The 5gφ level of NaLi¹³⁺ at R = 0.6 bohr

An electron in ℝ³ has H = −½Δ − 11/r_A − 3/r_B in atomic units, with A and B fixed 0.6 apart. In ξ = (r_A+r_B)/0.6 and η = (r_B−r_A)/0.6, 5gφ has axial angular momentum m = 3, no node in ξ and one node in η. We enclose the 5gφ eigenvalue E.

Bounds are rounded outwards (lower ones down, upper ones up). Gaps and percentages come from the printed numbers, unless stated otherwise.

At R = 0 the level is the 5g state of charge 14, at −98/25. 4fφ and 5gφ never cross, so at large R they end at −121/32 (n = 4 on A) and −121/50 (n = 5 on A), 5gφ with parabolic numbers n₁ = 0, n₂ = 1. The united-atom series −98/25 + (98/1875)R² estimates −3.9012, without proof.

With E = −(50/9)p², 2r_Ar_B(H−E) splits into
X = −∂(ξ²−1)∂ + 9/(ξ²−1) + p²(ξ²−1) − 8.4ξ on ξ > 1 and Y = −∂(1−η²)∂ + 9/(1−η²) + p²(1−η²) − 4.8η on |η| < 1.
Let α be X's lowest eigenvalue, and β Y's second. Both grow with p, and they cancel at the p of 5gφ. So any p and λ with α ≥ λ ≥ −β prove E ≥ −(50/9)p², and the reverse inequalities prove the reverse.

For a lower bound take p = 0.84 and λ = −20.4, and put ν = 8.4/2p = 5 and x = 1.68(ξ−1). Expand in Laguerre functions, f = x^(3/2) e^(−x/2) Σ cₖLₖ⁽³⁾(x), whose squared norms go as the binomials C(k+3,3). X is the diagonal 3.36(k+2) − ν(ν−1) − 8.4, plus D†D with D = x d/dx + x/2 − 4, minus 7.56/(x+3.36). D†D is a sum of squares that link neighbouring k. The last term is −9/4 plus more squares, since f²x/(x+3.36) is the minimum of (f−d)² + xd²/3.36 over a second series d with coefficients dₖ. Dropping the squares that reach k ≥ 3 can only lower X + 20.4. It leaves a diagonal tail ≥ 6.55 and this form, exact in the proof and rounded here:
−3.53c₀² − 0.68c₁² + 31.9c₂² + (2.5c₀ + 4c₁)² + 4(1.5c₁ + 5c₂)² + 2.25(c₀ − d₀)² + 9(c₁ − d₁)² + 22.5(c₂ − d₂)² + 2.679(d₀ − d₁)² + 13.39(d₁ − d₂)².
Gaussian elimination, here and below on the exact form, gives the pivots 4.93 (d₀), 3.94 (c₀), 23.2 (d₁), 6.46 (c₁), 26.4 (d₂), 13.4 (c₂). Each negative one counts an eigenvalue under λ, and with no negative pivot, α ≥ −20.4.

On series Σ (2l+1)uₗPₗ⁽³⁾(η) of associated Legendre functions, Y − 20.4 has the form Σ C(l+3,6)[(2l+1)(l²+l−25.2)uₗ² + 4.8(l+4)(uₗ−uₗ₊₁)² + 0.7056(l+4)(l+5)(uₗ−uₗ₊₂)²/(2l+3)]. Dropping the squares that reach l ≥ 8 leaves a tail ≥ 46.8 and this symmetric 5×5 band matrix:
l | diagonal | to l+1 | to l+2 | pivot
3 | −54.41 | −33.6 | −4.390 | −54.4
4 | 7.129 | −268.8 | −32.33 | 27.9
5 | 3098 | −1210 | −136.8 | 559
6 | 23620 | −4032 | – | 19456
7 | 101189 | – | – | 100159
With one negative pivot, β ≥ 20.4 and E ≥ −(50/9)(0.84)² ≥ −3.920.

For an upper bound keep every square, but set the coefficients with k ≥ 3 or l ≥ 8 to zero, which can only raise α and β. At p = 0.835, λ = −20.5 and ν = 840/167, X + 20.5 gives
−3.740c₀² − 1.601c₁² + 29.40c₂² + (2.530c₀ + 4c₁)² + 4(1.530c₁ + 5c₂)² + 10(0.5299c₂)² + 2.25(c₀ − d₀)² + 9(c₁ − d₁)² + 22.5(c₂ − d₂)² + 2.695(d₀ − d₁)² + 13.47(d₁ − d₂)² + 40.42d₂²,
which is about −4.9 at (d₀, c₀, d₁, c₁, d₂, c₂) = (4, 9, −1, −4, 0, 1), so α < −20.5. Y − 20.5 gives Σ C(l+3,6)[(2l+1)(l²+l−25.3)uₗ² + 4.8(l+4)(uₗ−uₗ₊₁)² + 0.697225(l+4)(l+5)(uₗ−uₗ₊₂)²/(2l+3)]:
l | diagonal | to l+1 | to l+2 | pivot
3 | −55.16 | −33.6 | −4.338 | −55.2
4 | 0.4456 | −268.8 | −31.95 | 20.9
5 | 3065 | −1210 | −135.2 | −322
6 | 23939 | −4032 | – | 32010
7 | 113097 | – | – | 112803
With 2 negative pivots, β < 20.5 and E < −3.873.

Keeping N Laguerre and L Legendre terms, and tuning p, gives these bounds on E. The spreads are the distances between the two bounds on α, and on β, at the true p.
N | L | α spread | β spread | lower | upper | gap/(−E) | time
0 | 0 | – | – | −5.82 | none | – | 5 ms
2 | 3 | 1 | 0.7 | −4.11 | −3.79 | 8.2% | 7 ms
3 | 5 | 0.01 | 0.0002 | −3.9003 | −3.8981 | 0.056% | 6 ms
4 | 5 | 7×10⁻⁵ | 0.0002 | −3.899314 | −3.899260 | 0.0014% | 8 ms
5 | 7 | 3×10⁻⁶ | 9×10⁻⁹ | −3.89926792 | −3.89926748 | 1.1×10⁻⁵% | 7 ms
6 | 7 | 2×10⁻⁷ | 9×10⁻⁹ | −3.899267738 | −3.899267704 | 8.7×10⁻⁷% | 7 ms
The first row, with no squares, solves 8p + 4.2/p − 17.64/p² = −4.55. With long cuts but one whole group of squares omitted, the bound is −4.89 without 4.8(1−η) (25% too low), −4.31 without D†D (11% too low), −4.17 without the differences of the dₖ (6.9% too low) and −3.990 without p²(1−η²) (2.3% too low). The estimate −3.9012 was 0.050% too low.

Uncertified, the eigenfunctions of X and Y for 5gφ have ⟨ξ⟩ = 5.517, ⟨ξ²⟩ = 33.55, ⟨η⟩ = 0.022 and ⟨η²⟩ = 0.267. So ⟨1/r_A⟩ = (10/3)(5.517 + 0.022)/(33.55 − 0.267) = 0.555, ⟨1/r_B⟩ = (10/3)(5.517 − 0.022)/(33.55 − 0.267) = 0.550. Their unrounded values give ⟨−½Δ⟩ = 3.85 and, by the virial theorem, dE/dR = 0.074.

Changing the number of ξ nodes from 0, cuts that reach a gap of 0.01% before rounding give:
level | ξ, η nodes | p | N | L | E
5gφ | 0, 1 | 0.84 | 4 | 5 | [−3.8994, −3.8992]
6gφ | 1, 1 | 0.70 | 6 | 5 | [−2.7101, −2.7099]
7gφ | 2, 1 | 0.60 | 12 | 5 | [−1.9923, −1.9922]
8gφ | 3, 1 | 0.52 | 21 | 5 | [−1.5261, −1.5259]
9gφ | 4, 1 | 0.47 | 32 | 5 | [−1.2062, −1.2061]
Written as −196/(2(n−δ)²), their midpoints have the quantum defects δ ≈ −0.013, −0.014, −0.014, −0.014 and −0.014.